Cluster expansion of a lattice gas on the lattice of corner-sharing octahedra: how to share the energy among clusters

The infinite lattice of corner-sharing octahedra consists of the integer points (x, y, z) with exactly one odd coordinate, with metric R² = x² + y² + z². Each site has an occupation n = 0 or 1, and H = Σ V nᵢnⱼ + Σ W nᵢnⱼnₖ − Σ μ nᵢ, counting each pair once, with couplings labelled by symmetry class. W acts on every image of the equilateral triangle (1,0,0), (0,1,0), (0,0,1) (8/3 per site).

class | R² | example | pairs per site
1 | 2 | (1,0,0) to (0,1,0) | 4
2 | 4 | (0,1,0) to (2,1,0), ends share 2 class-1 neighbours | 2

Bound the ground-state energy per site, E₀, for (V₁, V₂, W, μ) = (3, 1, −1, 11), (5, 1, −1, 21) and (5, 1, 2, 25).

With spatial averages θ = ⟨n⟩, P = ⟨nᵢnⱼ⟩ and T = ⟨nᵢnⱼnₖ⟩, the energy per site is E = 4V₁P₁ + 2V₂P₂ + (8/3)WT − μθ. If a cluster's energy ε averages to E over its symmetry images, then E₀ ≥ min ε. Equal shares divide each coefficient by the number of such terms in the cluster. Optimized shares, from a linear program, move weight between terms that are congruent under the lattice's symmetries. Consistent marginals also allow differences of congruent products that are not in H, which average to zero too. Every bound is checked exactly on all states. The clusters need not be nested, and a site's letter also stands for its value.

sites | cluster | terms in θ, P₁, P₂, T | states up to symmetry
5 | a (1,0,0), b (0,1,0), c (2,1,0), d (0,0,1), e (2,0,1) | 5, 6, 2, 2 | 14
9 | a (0,0,−1), b (2,0,−1), c (0,−1,0), d (2,−1,0), e (1,0,0), f (0,1,0), g (2,1,0), k (0,0,1), l (2,0,1) | 9, 16, 4, 8 | 68
11 | a (0,0,−1), b (2,0,−1), c (0,−1,0), d (2,−1,0), e (−1,0,0), f (1,0,0), g (3,0,0), k (0,1,0), l (2,1,0), m (0,0,1), o (2,0,1) | 11, 24, 4, 16 | 246
12 | a (1,0,0), b (0,1,0), c (2,1,0), d (1,2,0), e (0,0,1), f (2,0,1), g (0,2,1), k (2,2,1), l (1,0,2), m (0,1,2), o (2,1,2), p (1,2,2) | 12, 24, 12, 8 | 144

The 5-site cluster can be checked by hand. The table below lists its states up to symmetry, with their sums of the terms in θ, P₁, P₂, T, and their energies.
For (3, 1, −1, 11), equal shares for (θ, P₁, P₂, T) are (−11/5, 2, 1, −4/3), which gives ε₁ ≥ −22/5. Adding (11/30)(b + c + d + e) − (22/15)a, which averages to 0, gives ε₁′ ≥ −11/3.
For (5, 1, −1, 21), equal shares are (−21/5, 10/3, 1, −4/3), which gives ε₂ ≥ −42/5. Adding (7/10)(b + c + d + e) − (14/5)a − (1/3)(bd + ce) + (1/6)(ab + ac + ad + ae), which averages to 0, gives ε₂′ ≥ −7.
For (5, 1, 2, 25), equal shares are (−5, 10/3, 1, 8/3), which gives ε₃ ≥ −34/3. Adding (1/3)(b + c + d + e) − (4/3)a + (1/3)(bd + ce) − (1/6)(ab + ac + ad + ae), which averages to 0, gives ε₃′ ≥ −28/3.

abcde | sums of its terms | 15ε₁ | 6ε₁′ | 15ε₂ | 6ε₂′ | 3ε₃ | 6ε₃′
00000 | 0, 0, 0, 0 | 0 | 0 | 0 | 0 | 0 | 0
00001 | 1, 0, 0, 0 | −33 | −11 | −63 | −21 | −15 | −28
00011 | 2, 0, 1, 0 | −51 | −16 | −111 | −36 | −27 | −50
00101 | 2, 1, 0, 0 | −36 | −10 | −76 | −24 | −20 | −34
00110 | 2, 0, 0, 0 | −66 | −22 | −126 | −42 | −30 | −56
00111 | 3, 1, 1, 0 | −54 | −15 | −124 | −39 | −32 | −56
01111 | 4, 2, 2, 0 | −42 | −8 | −122 | −36 | −34 | −56
10000 | 1, 0, 0, 0 | −33 | −22 | −63 | −42 | −15 | −38
10001 | 2, 1, 0, 0 | −36 | −21 | −76 | −42 | −20 | −47
10011 | 3, 2, 1, 0 | −24 | −14 | −74 | −36 | −22 | −50
10101 | 3, 3, 0, 1 | −29 | −16 | −59 | −32 | −7 | −18
10110 | 3, 2, 0, 0 | −39 | −20 | −89 | −42 | −25 | −56
10111 | 4, 4, 1, 1 | −17 | −9 | −57 | −26 | −9 | −21
11111 | 5, 6, 2, 2 | 5 | 2 | −25 | −10 | 7 | 14

For (3, 1, −1, 11), take particles only where 2x + z ≡ 0 mod 4 (6-site cell, space group P4₂/mmc). Its moments (θ, P₁, P₂, T) are (1/3, 0, 1/6, 0), so E₀ ≤ −10/3. The table gives a lowest state of each cluster under equal shares, and its lower bounds. Gaps, in brackets, are relative to the ordering energy (a uniformly random configuration’s energy minus this one’s), −7/3 + 10/3 = 1. Consistent marginals gain nothing over optimized shares on these clusters. An entry “same” repeats the bound to its left.

sites | lowest state | equal | optimized
5 | 00110 | −22/5 (107%) | −11/3 (33%)
9 | 011001001 | −44/9 (156%) | −11/3 (33%)
11 | 01100001001 | −4 (67%) | −11/3 (33%)
12 | 000111000001 | −10/3 | same

So E₀ = −10/3. On 5 sites equal shares pick 00110, which, averaged over the cluster's symmetries, gives ⟨a⟩ = 0 but ⟨b⟩ = 1/2, although these are congruent.

For (5, 1, −1, 21), take particles only at (0,0,−1), (0,1,0), (0,3,0), (0,0,1), (1,0,2), (1,2,2), with periods (2,2,0), (2,−2,0), (2,0,4) (12-site cell, space group Fmmm). Its moments are (1/2, 1/6, 1/6, 0), so E₀ ≤ −41/6. Gaps, in brackets, are relative to the ordering energy, −16/3 + 41/6 = 3/2. Consistent marginals gain nothing over optimized shares on these clusters.

sites | lowest state | equal | optimized
5 | 00110 | −42/5 (104%) | −7 (11%)
9 | 011001001 | −28/3 (167%) | −7 (11%)
11 | 01101011001 | −268/33 (86%) | −7 (11%)
12 | 001110101010 | −41/6 | same

So E₀ = −41/6.

For (5, 1, 2, 25), take vacancies only where 2x + z ≡ 0 mod 4 (6-site cell, space group P4₂/mmc). Its moments are (2/3, 1/3, 1/2, 0), so E₀ ≤ −9. Gaps, in brackets, are relative to the ordering energy, −19/3 + 9 = 8/3. Consistent marginals gain nothing over optimized shares on these clusters.

sites | lowest state | equal | optimized
5 | 01111 | −34/3 (88%) | −28/3 (13%)
9 | 011001001 | −100/9 (79%) | −28/3 (13%)
11 | 01101011001 | −340/33 (49%) | −28/3 (13%)
12 | 011011111001 | −9 | same

So E₀ = −9.

The linear programs for the two largest clusters took 0.1 s on 11 sites and 0.07 s on 12 sites.